The 5fπ level of BH⁵⁺ at R = 5 bohr

An electron in ℝ³ has H = −½Δ − 5/r_A − 1/r_B in atomic units, with A and B fixed 5 apart. In ξ = (r_A+r_B)/5 and η = (r_B−r_A)/5, 5fπ has axial angular momentum m = 1, one node in ξ and 2 nodes in η. We enclose the 5fπ eigenvalue E.

Bounds are rounded outwards (lower ones down, upper ones up). Gaps and percentages come from the printed numbers, unless stated otherwise.

At R = 0 the level is the 5f state of charge 6, at −18/25. 3pπ, 4dπ and 5fπ never cross, so at large R they end at −25/18 (n = 3 on A), −25/32 (n = 4 on A) and −1/2 (n = 5 on A), 5fπ with parabolic numbers n₁ = 1, n₂ = 2.

With E = −(2/25)p², 2r_Ar_B(H−E) splits into
X = −∂(ξ²−1)∂ + 1/(ξ²−1) + p²(ξ²−1) − 30ξ on ξ > 1 and Y = −∂(1−η²)∂ + 1/(1−η²) + p²(1−η²) − 20η on |η| < 1.
Let α be X's second eigenvalue, and β Y's third. Both grow with p, and they cancel at the p of 5fπ. So any p and λ with α ≥ λ ≥ −β prove E ≥ −(2/25)p², and the reverse inequalities prove the reverse.

For a lower bound take p = 2.95 and λ = −19, and put ν = 30/2p = 300/59 and x = 5.9(ξ−1). Expand in Laguerre functions, f = √x e^(−x/2) Σ cₖLₖ⁽¹⁾(x), whose squared norms go as the binomials C(k+1,1). X is the diagonal 11.8(k+1) − ν(ν−1) − 30, plus D†D with D = x d/dx + x/2 − 241/59, minus 2.95/(x+11.8). D†D is a sum of squares that link neighbouring k. The last term is −1/4 plus more squares, since f²x/(x+11.8) is the minimum of (f−d)² + xd²/11.8 over a second series d with coefficients dₖ. Dropping the squares that reach k ≥ 4 can only lower X + 19. It leaves a diagonal tail ≥ 26.9 and this form, exact in the proof and rounded here:
−20.22c₀² − 16.84c₁² + 10.14c₂² + 60.72c₃² + (3.585c₀ + 2c₁)² + 2(2.585c₁ + 3c₂)² + 3(1.585c₂ + 4c₃)² + 0.25(c₀ − d₀)² + 0.5(c₁ − d₁)² + 0.75(c₂ − d₂)² + (c₃ − d₃)² + 0.04237(d₀ − d₁)² + 0.1271(d₁ − d₂)² + 0.2542(d₂ − d₃)².
Gaussian elimination, here and below on the exact form, gives the pivots 0.292 (d₀), −7.33 (c₀), 0.664 (d₁), 7.60 (c₁), 1.11 (d₂), 4.51 (c₂), 1.19 (d₃), 29.4 (c₃). Each negative one counts an eigenvalue under λ, and with one negative pivot, α ≥ −19.

On series Σ (2l+1)uₗPₗ⁽¹⁾(η) of associated Legendre functions, Y − 19 has the form Σ C(l+1,2)[(2l+1)(l²+l−39)uₗ² + 20(l+2)(uₗ−uₗ₊₁)² + 8.7025(l+2)(l+3)(uₗ−uₗ₊₂)²/(2l+3)]. Dropping the squares that reach l ≥ 9 leaves a tail ≥ 51 and this symmetric 8×8 band matrix:
l | diagonal | to l+1 | to l+2 | pivot
1 | −30.11 | −60 | −20.89 | −30.1
2 | −120.4 | −240 | −74.59 | −0.861
3 | −99.06 | −600 | −174.1 | 45604
4 | 496.9 | −1200 | −332.3 | 929
5 | 2551 | −2100 | −562.3 | 1160
6 | 7488 | −3360 | −877.2 | 1953
7 | 16102 | −5040 | – | 5110
8 | 26113 | – | – | 15867
With 2 negative pivots, β ≥ 19 and E ≥ −(2/25)(2.95)² ≥ −0.6962.

For an upper bound keep every square, but set the coefficients with k ≥ 4 or l ≥ 9 to zero, which can only raise α and β. At p = 2.93, λ = −19.1 and ν = 1500/293, X + 19.1 gives
−20.52c₀² − 17.60c₁² + 8.762c₂² + 58.56c₃² + (3.619c₀ + 2c₁)² + 2(2.619c₁ + 3c₂)² + 3(1.619c₂ + 4c₃)² + 4(0.6195c₃)² + 0.25(c₀ − d₀)² + 0.5(c₁ − d₁)² + 0.75(c₂ − d₂)² + (c₃ − d₃)² + 0.04266(d₀ − d₁)² + 0.1280(d₁ − d₂)² + 0.2560(d₂ − d₃)² + 0.4266d₃²,
with pivots 0.293 (d₀), −7.38 (c₀), 0.665 (d₁), 7.29 (c₁), 1.11 (d₂), 1.25 (c₂), 1.61 (d₃), −194 (c₃), so α < −19.1. Y − 19.1 gives Σ C(l+1,2)[(2l+1)(l²+l−39.1)uₗ² + 20(l+2)(uₗ−uₗ₊₁)² + 8.5849(l+2)(l+3)(uₗ−uₗ₊₂)²/(2l+3)]:
l | diagonal | to l+1 | to l+2 | pivot
1 | −30.70 | −60 | −20.60 | −30.7
2 | −122.9 | −240 | −73.58 | −5.64
3 | −105.9 | −600 | −171.7 | 6985
4 | 482.4 | −1200 | −327.8 | 866
5 | 2525 | −2100 | −554.7 | 992
6 | 7445 | −3360 | −865.4 | 840
7 | 17325 | −5040 | – | −10150
8 | 35029 | – | – | 43912
With 3 negative pivots, β < 19.1 and E < −0.6867.

Keeping N Laguerre and L Legendre terms, and tuning p, gives these bounds on E. The spreads are the distances between the two bounds on α, and on β, at the true p.
N | L | α spread | β spread | lower | upper | gap/(−E) | time
0 | 0 | – | – | −2.34 | none | – | 7 ms
3 | 4 | 0.5 | 12 | −1.03 | −0.62 | 59% | 9 ms
3 | 6 | 0.5 | 2 | −0.735 | −0.682 | 7.7% | 8 ms
4 | 8 | 0.003 | 0.03 | −0.69279 | −0.69207 | 0.10% | 7 ms
4 | 10 | 0.003 | 9×10⁻⁵ | −0.692185 | −0.692115 | 0.010% | 9 ms
5 | 10 | 4×10⁻⁶ | 9×10⁻⁵ | −0.6921459 | −0.6921435 | 0.00035% | 9 ms
5 | 12 | 4×10⁻⁶ | 1×10⁻⁷ | −0.692143731 | −0.692143631 | 1.4×10⁻⁵% | 10 ms
6 | 12 | 5×10⁻⁸ | 1×10⁻⁷ | −0.6921436754 | −0.6921436717 | 5.3×10⁻⁷% | 10 ms
The first row, with no squares, solves 8p + 15/p − 225/p² = 38.25. With long cuts but one whole group of squares omitted, the bound is −1.41 without 20(1−η) (104% too low), −0.899 without p²(1−η²) (30% too low), −0.856 without D†D (24% too low) and −0.6936 without the differences of the dₖ (0.21% too low).

Uncertified, the eigenfunctions of X and Y for 5fπ have ⟨ξ⟩ = 1.795, ⟨ξ²⟩ = 3.699, ⟨η⟩ = −0.012 and ⟨η²⟩ = 0.293. So ⟨1/r_A⟩ = (2/5)(1.795 − 0.012)/(3.699 − 0.293) = 0.209, ⟨1/r_B⟩ = (2/5)(1.795 + 0.012)/(3.699 − 0.293) = 0.212. Their unrounded values give ⟨−½Δ⟩ = 0.567 and, by the virial theorem, dE/dR = 0.025.

Stretching BH⁵⁺ in 5fπ, cuts that reach a gap of 0.01% before rounding give:
R | p | N | L | E
2.5 | 1.5 | 5 | 7 | [−0.74036, −0.74029]
5 | 2.9 | 5 | 9 | [−0.69219, −0.69214]
8 | 4.5 | 5 | 11 | [−0.63102, −0.63098]
12 | 6.5 | 4 | 13 | [−0.58837, −0.58831]
20 | 11 | 4 | 17 | [−0.55257, −0.55255]
40 | 21 | 4 | 23 | [−0.52581, −0.52578]
At R = 2.5 the level is below both its limits, so neither −18/25 nor −1/2 bounds it from below.